Positive kernels for the spin-3/2 chain with Heisenberg couplings 1/r⁴

Each site n ∈ ℤ has a spin Sₙ of length 3/2 (ħ = 1), and

H = Σₙ Σᵣ J(r) Sₙ·Sₙ₊ᵣ,

with J(r) = 1/r⁴ for every r ≥ 1. Bound the ground-state energy per site, e, with no cut-off on the range.

Bounds are rounded outwards (lower ones down, upper ones up), and each term of a lower bound, such as the self-energy, is rounded down. Gaps and percentages come from the printed numbers.

For a block of ℓ adjacent spins with total spin T, let Q(ℓ) = T² ≥ 0. Summed over positions, it holds each pair at distance r < ℓ with weight 2(ℓ − r), and each Sₙ² with weight ℓ. Since J = 1, 1/16, 1/81, 1/256, 1/625, 1/1296, … is convex, the numbers a(ℓ) = [J(ℓ − 1) − 2J(ℓ) + J(ℓ + 1)]/2 are positive: a(4) ≈ 0.00307, a(5) ≈ 0.000739, a(6) ≈ 0.000237, a(7) ≈ 0.0000914, …. Per site, the sum of a(ℓ)Q(ℓ) over ℓ ≥ 4 is ½G(0) Sₙ² + Σᵣ G(r) Sₙ·Sₙ₊ᵣ, where G equals J for r ≥ 3 and continues inwards along a straight line, G(2) = 431/20736, G(1) = 101/3456 and G(0) = 781/20736. G is called a positive kernel because this operator is nonnegative. Odd blocks have half-integer spin and Q ≥ 3/4, so it is even at least (3/4)[a(5) + a(7) + …] ≥ 0.0006.

Taking that operator out of H leaves J − G = 3355/3456 at r = 1 and 865/20736 at r = 2, and the self-energy −(781/41472) Sₙ² = −3905/55296. Apart from that constant, this is the sum of the translates of

K = (3355/6912) (S₁·S₂ + S₂·S₃) + (865/20736) S₁·S₃,

and so at least K's lowest level per site. The sectors of K begin at −61255/27648 ≈ −2.216 for total spin ½ (2 multiplets), −25975/9216 ≈ −2.8185 for 3/2 (4), −44375/27648 ≈ −1.605 for 5/2 (3), 865/9216 ≈ 0.094 for 7/2 (2) and 20995/9216 ≈ 2.278 for 9/2 (1). So e ≥ −2.8185 − 0.0707 + 0.0006 = −2.8886.

A matrix-product state of bond dimension 24, with blocks of over 49 spins bounded piecewise by Cauchy–Schwarz, gives e ≤ −2.727. It has ⟨Q(4)⟩ = 2.31, ⟨Q(5)⟩ = 3.55, ⟨Q(6)⟩ = 2.55, ⟨Q(7)⟩ = 3.52 and ⟨Q(12)⟩ = 2.90. Its Σ a(ℓ)[⟨Q(ℓ)⟩ − min Q(ℓ)] over 4 ≤ ℓ ≤ 49 is 0.010, which is 6% of the gap from −2.727 down to −2.8886.

Using only blocks with ℓ ≥ 6 gives G(0), …, G(4) ≈ 0.00574, 0.00491, 0.00409, 0.00326, 0.00243, so J − G ≈ 0.9951, 0.0584, 0.0091, 0.0015. Sharing each remaining term unevenly among its copies on five spins gives

K = 0.15 S₁·S₂ + 0.35 S₂·S₃ + 0.3451 S₃·S₄ + 0.15 S₄·S₅ + 0.0584 S₂·S₄ + 0.00455 S₁·S₄ + 0.00455 S₂·S₅ + 0.0015 S₁·S₅.

The lowest sectors of K begin at −2.643 for total spin ½, −2.7819 for 3/2, −2.482 for 5/2 and −2.063 for 7/2. So e ≥ −2.7819 − 0.0108 (self-energy) − 0.0003 (rounding of the couplings) = −2.793, leaving out the odd blocks' gain of about 0.00009.

Below, couplings that fit in a cluster are bounded by minimizing over density matrices with equal left and right marginals. The longer ones are each set to their least value, −3.75 J(r), or absorbed in a kernel that equals J at those distances. It is the straight line, or an optimized one that may hold any squares of weighted sums of 25 adjacent spins and reweight the odd blocks. A gap is the distance to −2.727 as a fraction of |e| ≈ 2.727.

spins | ΣJ beyond the cluster | bond by bond | gap | straight line | gap | optimized | gap | its time
3 | 0.020 | −2.934 | 7.6% | −2.8885 | 5.9% | −2.886 | 5.8% | 0.1 s
4 | 0.0075 | −2.925 | 7.3% | −2.8885 | 5.9% | −2.886 | 5.8% | 0.2 s
5 | 0.0036 | −2.803 | 2.8% | −2.793 | 2.4% | −2.792 | 2.4% | 0.5 s
6 | 0.0020 | −2.802 | 2.8% | −2.793 | 2.4% | −2.792 | 2.4% | 6 s

Altogether −2.792 ≤ e ≤ −2.727. The lower bound comes from the table's optimized entry for five spins, by a separate certificate that is not printed. On six spins the optimized kernel leaves a gap of 0.065, 1.2 times smaller than the 0.075 from bounding far bonds one by one. The kernels there, and the uncertified means of Sₙ·Sₙ₊ᵣ, are:

r | J | straight-line G | optimized G | mean with the optimized G | in the trial state
0 | – | 0.00290 | 0.00613 | – | –
1 | 1.0 | 0.00255 | 0.00562 | −2.898 | −2.827
2 | 0.063 | 0.00219 | 0.00474 | 2.006 | 1.833
3 | 0.012 | 0.00184 | 0.00372 | −1.966 | −1.529
4 | 0.0039 | 0.00148 | 0.00265 | 2.006 | 1.266
5 | 0.0016 | 0.00113 | 0.00163 | −2.898 | −1.117